Exactly solvable pieces for the SU(3) Heisenberg model on the pendant-spin triangular lattice, J = (1, 1/3)

SU(3) spins, each with three colours, sit on the infinite triangular lattice with one extra site hanging from every site. Its 2D cell has two sites (A, B), and A(1,0) is A shifted by (1,0) cells. Each cell's four bonds form two symmetry classes:
class 1, J₁ = 1: A–A(1,0), A–A(0,1), A–A(1,−1) (making a connected net)
class 2, J₂ = 1/3: A–B (to the pendant sites, making dimers)
H = Σ J Pᵢⱼ counts each bond once, and Pᵢⱼ swaps two sites' colours. Bound the ground-state energy per site, e.

Decimal bounds are rounded outwards (lower ones down, upper ones up). Gaps and percentages come from the printed numbers.

Let pₖ be the mean of ⟨P⟩ over class k. The classes have 3/2 and 1/2 bonds per site, so e = (3/2)p₁ + (1/6)p₂. An operator inequality on a small piece, averaged over its symmetry copies, constrains p₁ and p₂ in any state. Minimizing e under such constraints gives a lower bound. A piece's sites are numbered as listed. The sum C of all swaps within a set equals Σ (column − row) over the boxes of its Young diagram, which has at most three rows, and subsets' diagrams combine by the Littlewood–Richardson rule. Diagrams are given by row lengths, in the order of the C terms.

Single bonds allow −1 ≤ p₁, p₂ ≤ 1, so e ≥ −5/3, with the optimum p = (−1, −1).

Stars.
(a) On the six-arm star {A, A(1,0), A(−1,0), A(0,1), A(0,−1), A(1,−1), A(−1,1)}, P₁₂+P₁₃+P₁₄+P₁₅+P₁₆+P₁₇ = C(1…7) − C(2…7) has minimum −2, at [3,3,1] [3,3] (C = 1, 3), [4,2,1] [4,2] (C = 3, 5) and [5,1,1] [5,1] (C = 7, 9), and next −1. Its six bonds of class 1 give 6p₁ ≥ −2, which the last optimum's −6 violates.
(b) On the seven-arm star {A, B, A(1,0), A(−1,0), A(0,1), A(0,−1), A(1,−1), A(−1,1)}, P₁₂+P₁₃+P₁₄+P₁₅+P₁₆+P₁₇+P₁₈ = C(1…8) − C(2…8) has minimum −2, at [4,3,1] [4,3] (C = 4, 6), [5,2,1] [5,2] (C = 7, 9) and [6,1,1] [6,1] (C = 12, 14), and next −1. Its bonds 1–3, 1–4, 1–5, 1–6, 1–7, 1–8 (class 1) and 1–2 (class 2) give 6p₁ + p₂ ≥ −2, which the last optimum's −7 violates.
By (a) and (b), e = (1/12)(6p₁) + (1/6)(6p₁ + p₂) ≥ −1/6 − 1/3 = −1/2, now at p = (−1/3, 0).

Simplices gain nothing, as p = (−1/3, 0) still satisfies the one inequality kept for these pieces: 3p₁ ≥ −3, from equal weights on the triangle {A, A(1,0), A(0,1)}.

Complete multipartite pieces.
(c) On the square {A, A(1,0), A(0,1), A(1,−1)} (opposite corners first), P₁₃+P₁₄+P₂₃+P₂₄ = C(1…4) − C(3,4) − C(1,2) has minimum −2, at [2,1,1] [2] [1,1] (C = −2, 1, −1) and [2,2] [2] [2] (C = 0, 1, 1), up to swapping like groups of sites, and next 0, for example at [2,1,1] [1,1] [1,1] (C = −2, −1, −1). Its four bonds of class 1 give 4p₁ ≥ −2, which the last optimum's −4/3 satisfies.
They gain nothing, as p = (−1/3, 0) still satisfies the one inequality kept for these pieces.

Pieces with weighted inner bonds gain nothing, as p = (−1/3, 0) still satisfies all 8 inequalities kept for these pieces, which aren't listed here.

Trial states give upper bounds.
A group of n sites, antisymmetrized in n colours, has P = −1 inside. Between groups of n and m sites with s colours in common, ⟨P⟩ = s/(nm).
Colour {A, A(1,0), A(0,1)} with 1,2,3, {B} with 1, {B(0,1)} with 1 and {B(0,2)} with 1, and repeat by (1,1) and (1,−2). Then p₁ = (3 × (−1) + 6 × 1/3)/9 = −1/9 and p₂ = 1/3, so e ≤ −1/9 < −0.1111.
Random colours have e = 5/9, and the trial state gains 2/3 on that.

Each row keeps the pieces above it, except in the last column. Gaps run from the exact fractions above to the −1/9 of the trial state, relative to that gain.
pieces added | inequalities kept for these pieces (the strongest for each left side) | e ≥ | gap | e ≥ from these and single bonds
single bonds | 4 | −1.6667 | 233% | −1.6667
stars | 5 | −0.5000 | 58% | −0.5000
simplices | 1 | −0.5000 | 58% | −1.6667
complete multipartite pieces | 1 | −0.5000 | 58% | −0.9167
pieces with weighted inner bonds | 8 | −0.5000 | 58% | −0.8519
The last column also rests on:
  9p₁ ≥ −5, from weights 3 (2–3, 2–4) and 1 (1–2, 1–3, 1–4) on the braced square {A, A(1,0), A(0,1), A(1,−1)}
  7p₁ + p₂ ≥ −4, from weights 2 (3–4, 3–5) and 1 (1–2, 1–3, 1–4, 1–5) on the 5-site piece {A, B, A(1,0), A(0,1), A(1,−1)}
  for complete multipartite pieces, e = (1/6)p₂ + (3/8)(4p₁) ≥ −1/6 − 3/4 = −11/12
  for pieces with weighted inner bonds, e = (1/27)(9p₁) + (1/6)(7p₁ + p₂) ≥ −5/27 − 2/3 = −23/27
Of the inequalities kept in all rows together, nine aren't printed above, as no bound in the table needs them.

So −0.5000 ≤ e ≤ −0.1111. The trial state leaves slack 4/3 in (a) and 5/3 in (b). Multiplied by 1/12 and 1/6, that is 29% and 71% of the gap of 7/18. With e ≤ −1/9, single bonds and the lettered inequalities force −0.334 ≤ p₁ ≤ 0.038.

Varying J₂ alone needs no new inequality. The bound is then a broken line:
J₂ | optimal p | e ≥
0 to 1/2 | (−1/3, 0) | −1/2
1/2 to 2 | (−1/6, −1) | −1/4 − (1/2)J₂